A ground-state bootstrap for a spin-½ chain with XZX, XZ, ZX and ZZ terms

Each site n ∈ ℤ has a spin ½, with Pauli matrices Xₙ, Yₙ, Zₙ, and

H = Σₙ [−XₙZₙ₊₁Xₙ₊₂ + 0.5 (XₙZₙ₊₁ + ZₙXₙ₊₁) + 0.75 ZₙZₙ₊₁].

Without a trial state, bound ⟨XₙZₙ₊₁⟩ and the energy per site, e, in every translation-invariant ground state.

Bounds are rounded outwards (lower ones down, upper ones up). Widths and percentages come from the printed bounds.

A ground state is stationary and no local operator A can lower its energy, so ⟨[H, A]⟩ = 0 and ⟨A†[H, A]⟩ ≥ 0. Here

[H, Xₙ] = 2i(0.5Xₙ₋₁Yₙ + 0.75Zₙ₋₁Yₙ + 0.5YₙXₙ₊₁ + 0.75YₙZₙ₊₁ − Xₙ₋₁YₙXₙ₊₁),
[H, Yₙ] = 2i(−0.5Xₙ₋₁Xₙ − 0.75Zₙ₋₁Xₙ + 0.5Zₙ₋₁Zₙ − 0.5XₙXₙ₊₁ − 0.75XₙZₙ₊₁ + 0.5ZₙZₙ₊₁ − Xₙ₋₂Zₙ₋₁Zₙ + Xₙ₋₁XₙXₙ₊₁ − ZₙZₙ₊₁Xₙ₊₂),
[H, Zₙ] = 2i(−0.5Zₙ₋₁Yₙ − 0.5YₙZₙ₊₁ + Xₙ₋₂Zₙ₋₁Yₙ + YₙZₙ₊₁Xₙ₊₂).

A semidefinite program over locally translation-invariant density matrices on four spins gives only ⟨XₙZₙ₊₁⟩ ≥ −0.708. Each line adds one equation, or the real part of one inequality, rescaled and with its strings translated to the origin. It was picked for its gain and brevity, from up to 12 violated ones tried at that step. Its value at the previous optimum and the program's new bound follow.
- A = Y₂ + 2iZ₁X₂: ⟨2X₁Z₂ + 10Z₁X₂ + 15Z₁Z₂ + 4Z₁X₃ + 6Z₁Z₃ − 14X₁Z₂X₃⟩ ≤ −6 (was −1.41), and now ⟨XₙZₙ₊₁⟩ ≥ −0.707.
- A = Y₁: ⟨4X₁X₂ + 3X₁Z₂ + 3Z₁X₂ − 4Z₁Z₂ − 4X₁X₂X₃ + 4X₁Z₂Z₃ + 4Z₁Z₂X₃⟩ = 0 (was −4.27), and now ⟨XₙZₙ₊₁⟩ ≥ −0.670.
- A = X₁Y₂X₃: ⟨4X₁ − 4X₁X₂ + 4X₁Y₂Y₃X₄ + 3X₁Y₂Y₃Z₄ + 3Z₁Y₂Y₃X₄⟩ = 0 (was −2.37), and now ⟨XₙZₙ₊₁⟩ ≥ −0.659.
- A = 2X₁ + X₁X₂ − iY₁X₂: ⟨4X₁ − 7Z₁ + X₁Z₂ − 9Z₁X₂ − 18Z₁Z₂ − 6Z₁X₃ + 12X₁Z₂X₃ − 8Z₁Z₂X₃ − 3Z₁Z₂Z₃⟩ ≥ 4 (was 0.62), and now ⟨XₙZₙ₊₁⟩ ≥ −0.653.

Starting afresh from ⟨XₙZₙ₊₁⟩ ≤ 0.708:
- A = X₁ − iY₁Z₂: ⟨4X₁Z₂ + 2Z₁X₂ + 6Z₁Z₂ + 2X₁Z₃ + 3Z₁Z₃ − 8X₁Z₂X₃⟩ ≤ −3 (was 2.83), and now ⟨XₙZₙ₊₁⟩ ≤ 0.625.
- A = X₁Y₂ − iX₁Z₂: ⟨2Z₁ + 5X₁Z₂ − 3Z₁X₂ + 6Z₁Z₂ − 4X₁Z₂X₃ + 3Z₁Z₂X₃⟩ ≤ 0 (was 2.48), and now ⟨XₙZₙ₊₁⟩ ≤ 0.595.
- A = Y₁ + 2iX₁Z₂: ⟨10X₁Z₂ + 2Z₁X₂ + 15Z₁Z₂ + 4X₁Z₃ + 6Z₁Z₃ − 14X₁Z₂X₃⟩ ≤ −6 (was −4.60), and now ⟨XₙZₙ₊₁⟩ ≤ 0.573.
- A = Y₁: ⟨4X₁X₂ + 3X₁Z₂ + 3Z₁X₂ − 4Z₁Z₂ − 4X₁X₂X₃ + 4X₁Z₂Z₃ + 4Z₁Z₂X₃⟩ = 0 (was 2.60), and now ⟨XₙZₙ₊₁⟩ ≤ 0.553.

Starting afresh from e ≤ 1.518:
- A = 2Y₁ + iX₁X₂: ⟨8X₁ − 10X₁Z₂ − 4Y₁Y₂ − 10Z₁X₂ − 15Z₁Z₂ − 4X₁X₃ − 6Z₁X₃ + 28X₁Z₂X₃ + 8Y₁Y₂X₃⟩ ≥ 4 (was −45.01), and now e ≤ 0.284.
- A = 2X₁ − iY₁Z₂: ⟨7X₁Z₂ + 5Z₁X₂ + 15Z₁Z₂ + 4X₁Z₃ + 6Z₁Z₃ − 14X₁Z₂X₃⟩ ≤ −6 (was 10.04), and now e ≤ 0.044.
- A = X₁X₂ + Y₁Y₂: ⟨2X₁Z₂ + 2Z₁X₂ + 3Z₁Z₂ − X₁Z₃ − Z₁X₃ − 3Z₁Z₃ − 4X₁Z₂X₃⟩ ≤ 0 (was 3.06), and now e ≤ −0.106.

The state may be averaged over complex conjugation and over the Pauli strings that commute with H, which settles many equations. With the remaining ones that fit the window (for single strings A within it), and the inequalities of all A on k adjacent spins, the bounds are as follows. Widths are those of e, relative to the estimate |e| ≈ 1.42165 from the trial state below.

spins | k | equations | ⟨XₙZₙ₊₁⟩ | e | width / |e| | time
3 | 1 | 1 | −0.707 to 0.674 | −1.593 to 0.046 | 115% | 0.06 s
4 | 2 | 6 | −0.535 to 0.443 | −1.506 to −0.280 | 86% | 0.09 s
5 | 3 | 28 | −0.491 to −0.133 | −1.4365 to −0.921 | 36% | 2 s
6 | 3 | 120 | −0.490 to −0.296 | −1.433 to −1.145 | 20% | 32 s

A matrix-product state of bond dimension 32 has ⟨XₙZₙ₊₁⟩ = −0.4791 and proves e ≤ −1.42165. On five spins:

conditions | ⟨XₙZₙ₊₁⟩
equations only | −0.601 to 0.609
equations, k = 1 | −0.599 to 0.578
equations, k = 2 | −0.503 to 0.364
equations, k = 3 | −0.491 to −0.133
e ≤ −1.42165 only | −0.540 to −0.407
equations, k = 3, e ≤ −1.42165 | −0.491 to −0.458

The interval from commutators, of width 0.358, is 2.7 times wider than the one from the trial energy, of width 0.133. On five spins positivity alone gives e ≥ −1.4388, and commutators raise that to −1.4365, closing about 13% of its gap to −1.42165. Without a trial state, the best bounds are −0.490 ≤ ⟨XₙZₙ₊₁⟩ ≤ −0.296 and −1.433 ≤ e ≤ −1.145. They come from the first table's row for six spins. The programs' certificates are not printed.